A spin-1 Coulomb problem with Rashba coupling, in a Zeeman field

In effective atomic units, H = ½p² + 1.5(S_xp_y − S_yp_x) − 0.05S_z − 1/r, with spin-1 matrices S. Enclose E, the lowest level with J_z = L_z + S_z = 1 and even parity in z, in the 3D continuum.

Bounds, including intermediate ones, are rounded outwards (lower ones down, upper ones up). Gaps and percentages come from the printed numbers.

Without the attraction, H₀ has the lowest band ½p² − √((1.5p_y)² + (1.5p_x)² + 0.05²). At its minimum the spin makes an angle with the field whose cosine is 1/45, and the energy is E₀ = −1.5²/2 − 0.05²/4.5 ≈ −1.12556.

Absorbing the coupling into a matrix gauge field costs at most (2.25 + 2.25)/2, so the diamagnetic inequality gives E ≥ −0.5 − 2.25 − 0.05 = −2.8. Giving 0.195p² to the attraction puts its lowest level in this sector, n = 1, at −0.5/0.39. Then the band of H₀ − 0.195p² starts at −1.5²/1.22 − 0.61·0.05²/4.5 ≥ −1.8447. Together, E ≥ −3.1268. From above, the trial function e^(−λr) with nℓ, m, spin = 1s, 0, +1 has ⟨H⟩ = 0.5λ² − λ − 0.05, and λ = 1 gives E ≤ −0.55.

To prove E ≥ ε, show that H − ε has no negative eigenvalue. For a share t of the kinetic energy, write H − ε = [t(p² + λ²)/2 − 1/r] + W. The bracket is diagonal in the Sturmians, which are Coulomb functions with the common exponent λ and ⟨1/r⟩ = 1. Its entries are tλn − 1, with n = radial nodes + ℓ + 1, so only the first few are negative. If W ≥ 0, then W ≥ WP(PWP)⁻¹PW for any projector P (Aronszajn), and with P on a few Sturmians that leaves a finite matrix. For one function φ, with w = ⟨s, Wφ⟩ on each Sturmian s, the determinant changes sign, so that one negative eigenvalue is lifted, if ⟨φ, Wφ⟩ + Σw²/(tλn − 1) < 0. Sturmians left out of a table have w = 0.

Take t = 0.29, λ = 2.2 and ε = −2.29. Then the band of H₀ − 0.145p² starts at −1.5²/1.42 − 0.71·0.05²/4.5 ≥ −1.58491. That is at least ε + tλ²/2 = −1.5882, so W ≥ 0. For the single Sturmian φ with nℓ, m, spin = 1s, 0, +1,
  Wφ = [1.562/r − 0.13 + 1.5(S_xp_y − S_yp_x) − 0.05S_z]φ.
The table has each operator's element between s and φ at λ = 1. By scaling, w is their sum with the weights −0.13/2.2 ≈ −0.059091, 1.5 and −0.05/2.2 ≈ −0.022727, plus 1.562 for s = φ.
s (nℓ, m, spin) | overlap | S_xp_y − S_yp_x | S_z | w | tλn − 1 | w²/(tλn − 1)
1s, 0, +1 | 1 | 0 | 1 | 1.480 | −0.362 | −6.051
2s, 0, +1 | −√2/2 | 0 | −√2/2 | 0.05785 | 0.276 | 0.012
2p, 1, 0 | 0 | −√2/2 | 0 | −1.061 | 0.276 | 4.079
The last column and ⟨φ, Wφ⟩ = 1.480 add up to −0.48 < 0. That lifts the bracket's only negative entry, so E ≥ −2.29.

Now P takes all Sturmians with n ≤ N. The upper bound is Rayleigh–Ritz's in the same shells, with its own λ, and both are checked in interval arithmetic.
N | functions | λ | t | lower | upper | gap/binding | seconds, given λ
1 | 1 | 2.1 | 0.3 | −2.27 | −0.5 | 2.7 | 0.009
2 | 3 | 2 | 0.25 | −2.03 | −1.21 | 1.2 | 0.009
3 | 7 | 2 | 0.22 | −1.883 | −1.66 | 0.34 | 0.009
5 | 19 | 2 | 0.198 | −1.800 | −1.775 | 0.038 | 0.01
7 | 37 | 2 | 0.195 | −1.7900 | −1.7875 | 0.0038 | 0.01
10 | 75 | 2 | 0.195 | −1.788958 | −1.788894 | 9.6e-5 | 0.02
14 | 147 | 2 | 0.19 | −1.78893299 | −1.78893256 | 6.5e-7 | 0.03
With E₀ = −1013/900, the binding energy obeys 0.66337700 ≤ E₀ − E ≤ 0.66337744, and relative gaps use its lower end. The earlier lower bounds fall short of the best upper one by 152% (diamagnetic inequality), 202% (shared kinetic energy) and 76% (one-function projection).

Perturbation theory from −1/2 adds −0.05 at first order, and −1.125 (ℓ = 1) at second order. Its total, −1.675, is above the best upper bound by 17% of the binding energy.

Keeping only the lowest angular momenta, at N = 10 and the same λ, with t searched afresh:
max ℓ | its weight in ψ at N = 14 (uncertified) | lower | upper
0 | 0.3140 | −2.31 | −0.5
1 | 0.4081 | −2.01 | −1.25
2 | 0.2123 | −1.864 | −1.710
3 | 0.0437 | −1.817 | −1.761
4 | 0.0160 | −1.7964 | −1.7819

The best Ritz function's moments (uncertified), with the first trial's in brackets, are ⟨1/r⟩ ≈ 1.08 (1.00), ⟨r⟩ ≈ 1.32 (1.50), ⟨S_xp_y − S_yp_x⟩ ≈ −1.65 (0) and ⟨S_z⟩ ≈ 0.208 (1.00).

Other levels, bounded the same way:
sector | level | lower | upper | level − E ≥ | ≤
J_z = 0, even in z | 1 | −1.96567 | −1.96566 | −0.17674 | −0.17672
J_z = 2, even in z | 1 | −1.50905 | −1.50902 | 0.27988 | 0.27992
J_z = −1, even in z | 1 | −1.77046 | −1.77044 | 0.01847 | 0.01850

Varying a factor on the coupling:
factor | E₀ | binding at least | at most
0.3 | −0.1074 | 0.54189 | 0.54190
0.7 | −0.5524 | 0.59758 | 0.59759
1 | −1013/900 | 0.66337 | 0.66338
1.4 | −2.205 | 0.75019 | 0.75023